The mixture A₂₀B in a three-dimensional trap, with Gaussian forces

20 bosons A of mass 1 and one particle B of mass 6 move in ℝ³, each with p²/2m + ½mx² (ħ = ω = 1). A pair at distance r has V = 0.4 exp(−r²) for AA and V = −0.8 exp(−r²) for AB. E is the ground-state energy.

Bounds, including those on the pairs' levels, are rounded outwards (lower ones down, upper ones up). The gap and percentages come from the printed numbers.

The total mass is 20 + 6 = 26. Post's identity makes H − 3/2 a sum of pair terms ½wp² + ½kr² + V, with k = mm′/26 and w = (m + m′)²/(26mm′). Bazley's projection certifies their levels.
pair | number | k | w | √(wk) | first order | level ≥
AA | 190 | 1/26 | 2/13 | 0.07692 | 0.1154 + 0.0770 | 0.1650
AB | 20 | 3/13 | 49/156 | 0.2692 | 0.4038 − 0.2508 | 0.0915
So E ≥ 1.5 + 190 × 0.1650 + 20 × 0.0915 = 34.6800.

The internal kinetic energy of A₂₀ can be reshared, since any normalized mix of pᵢ − P/N, pⱼ − P′/N′ and two species' relative momentum is conjugate to r, with P and P′ their total momenta. A share s from N bosons of total mass M gives like pairs w = 4s/M, and n unlike pairs √w = Σ√(s(N − 1)²/Mn) + √((M + M′)²/26MM′n). A gives 0.48 (was 10/13) to AA and 0.52 (was 3/13) to AB (0.31 s to optimize).
pair | w, rounded down | √(wk) | first order | level ≥
AA | 0.48 × 1/5 ≥ 0.096000 | 0.06076 | 0.0911 + 0.0965 | 0.1469
AB | [√(0.52 × 361/400) + √(13/1200)]² ≥ 0.62273 | 0.37909 | 0.5686 − 0.1862 | 0.3446
Now E ≥ 1.5 + 190 × 0.1469 + 20 × 0.3446 = 36.3030.

From above take exp(−½Σar²), with a = 0.022 for AA and 0.31 for AB. A pair has ⟨r²⟩ = (3/2)R and ⟨exp(−r²)⟩ = (1 + R)^(−3/2), where R is its resistance in a network of conductances a. Modes within A have stiffness 20 × 0.022 + 1 × 0.31 = 0.75. Energies are rounded up.
pair | R | (3/4)a(1/m + 1/m′) | (3/4)kR | ⟨V⟩ | all such pairs
AA | 2/0.75 ≈ 2.667 | 0.0330 | 0.0770 | 0.0570 | 31.7300
AB | (19/20)/0.75 + 1/6.200 ≈ 1.428 | 0.2713 | 0.2472 | −0.2114 | 6.1420
With the centre of mass, E ≤ 39.3720.

So 36.3030 ≤ E ≤ 39.3720. The gap 3.0690 is 20% of the trial state's Σ|⟨V⟩| = 15.1, and resharing closed 35% of Post's. Gaussians of the unrounded widths overshoot the reshared levels by totals of 2.6790 for AA and 0.3655 for AB, leaving 0.0245 for the trial state's extra kinetic energy and rounding. Repulsion wins, as E is above the free 31.5.

Changing only AB gives:
V for AB | A's share to AB | Post | reshared | upper
0.8 exp(−r²) | 0.2 | 44.790 | 44.810 | 46.980
−0.4 exp(−r²) | 0.44 | 38.102 | 38.819 | 41.403
−1.6 exp(−r²) | 0.66 | 26.386 | 30.689 | 34.937